Bound states of a waveguide junction with three leads

· · · A · · B →
· · C D E F G ·
← H I J · · K ·
· L M · · · · ·
· N · · · · · ·
· O → · · · · ·

The lettered columns are 1, 1, 1, 1, 1 and 2 wide, and the rows, from the top, 2, 1, 2, 2, 1 and 2 high. Each arrow continues its row or column to infinity. With hard walls, bound the eigenvalues λₙ of −∇² below the continuum.

Bounds are rounded outwards (lower ones down, upper ones up). Gaps and binding energies come from the printed numbers.

The leads are 2 wide, so the continuum's edge is π²/4 = 2.467401. Hersch's method gives each shared border its own number p, and adds p∫ψ² over that border to the energy on one side and −p∫ψ² on the other, which changes nothing in total. Each piece then separates into intervals with these Robin coefficients at their ends (∞ at walls), and λ₁ is at least the lowest piece's level. The table gives each interval's two coefficients and its ground state, with rounded constants and coordinates measured within the piece, and adds up the exact levels, each rounded down.

piece | x ends: ground state | y ends: ground state | level ≥
A | (∞, ∞): sin(πx) | (−2.8, ∞): sinh(2.80(2−y)) | 9.869 − 7.840 = 2.029
B | (∞, 0.89): sin(1.12x) | (−0.2, ∞): sin(0.632(2−y)) | 1.256 + 0.399 = 1.655
C | (∞, 0): sin(πx/2) | (−1.2, ∞): sinh(0.790(1−y)) | 2.467 − 0.625 = 1.842
D | (0, 2.8): cos(1.17x) | (−0.6, 2.8): sin(0.545(1−y) + 0.19) | 1.377 + 0.297 = 1.674
E | (−2.8, 2.8): exp(−2.8x) | (∞, ∞): sin(πy) | −7.840 + 9.869 = 2.029
F | (−2.8, −0.1): cosh(2.82(1−x) − 0.035) | (∞, ∞): sin(πy) | −7.961 + 9.869 = 1.908
G | (0.1, ∞): sin(0.844(2−x)) | (0.9, 0.2): cos(0.959y − 0.75) | 0.712 + 0.919 = 1.631
H | (0.89, −0.2): cos(0.643x − 0.94) | (0.9, ∞): sin(1.12(2−y)) | 0.414 + 1.261 = 1.675
I | (0.2, 0.8): cos(0.926x − 0.21) | (0.9, 1.2): cos(0.872y − 0.80) | 0.856 + 0.760 = 1.616
J | (−0.8, ∞): sin(0.759(1−x)) | (∞, 0.6): sin(1.05y) | 0.576 + 1.093 = 1.669
K | (∞, ∞): sin(πx/2) | (∞, −0.9): sinh(0.839y) | 2.467 − 0.705 = 1.762
L | (∞, 0): sin(πx/2) | (2.8, −0.9): sinh(0.872y + 0.32) | 2.467 − 0.760 = 1.707
M | (0, ∞): cos(πx/2) | (∞, −0.9): sinh(0.839y) | 2.467 − 0.705 = 1.762
N | (∞, ∞): sin(πx) | (1.5, −2.8): cosh(2.81y + 0.60) | 9.869 − 7.875 = 1.994
O | (∞, 0.89): sin(1.99x) | (∞, −1.5): sinh(1.49y) | 3.964 − 2.228 = 1.736

The leads at B, H and O, with p = −0.89, have π²/4 − 0.89² ≥ 1.675. So λ₁ ≥ 1.616.

Cutting off a lead 1.5 widths down with a Robin wall of coefficient κ leaves a tail that costs at least its threshold minus κ². So λₙ is at least the smaller of that and the cut region's n-th level, which finite elements bound by Lehmann–Goerisch. The same functions, with tails that decay at the rate κ, give upper bounds. Binding is the edge minus the upper bound.

n | κ | lower | upper | binding/edge | gap/binding
1 | 0.761 | 1.88797 | 1.88806 | 23.5% | 0.016%
2 | 0.4688 | 2.24743 | 2.24749 | 8.91% | 0.027%

Neumann cuts at the arrows' tails leave level 3 at or above 3.324, so exactly two levels lie below the edge. The maps give the trial probabilities in percent (uncertified), with the sign of ψ, or ± where both signs matter.

n = 1, with 9% in the leads:
 ·  · <1  ·  · <1
 ·  2  1 <1 <1 <1
30 38  8  ·  · <1
 6  6  ·  ·  ·  ·
<1  ·  ·  ·  ·  ·
<1  ·  ·  ·  ·  ·

n = 2, with 24% in the leads:
  ·   ·  <1   ·   · +48
  ·  <1  <1  <1  <1 +21
 <1  <1  <1   ·   ·  +7
 <1  <1   ·   ·   ·   ·
 <1   ·   ·   ·   ·   ·
 <1   ·   ·   ·   ·   ·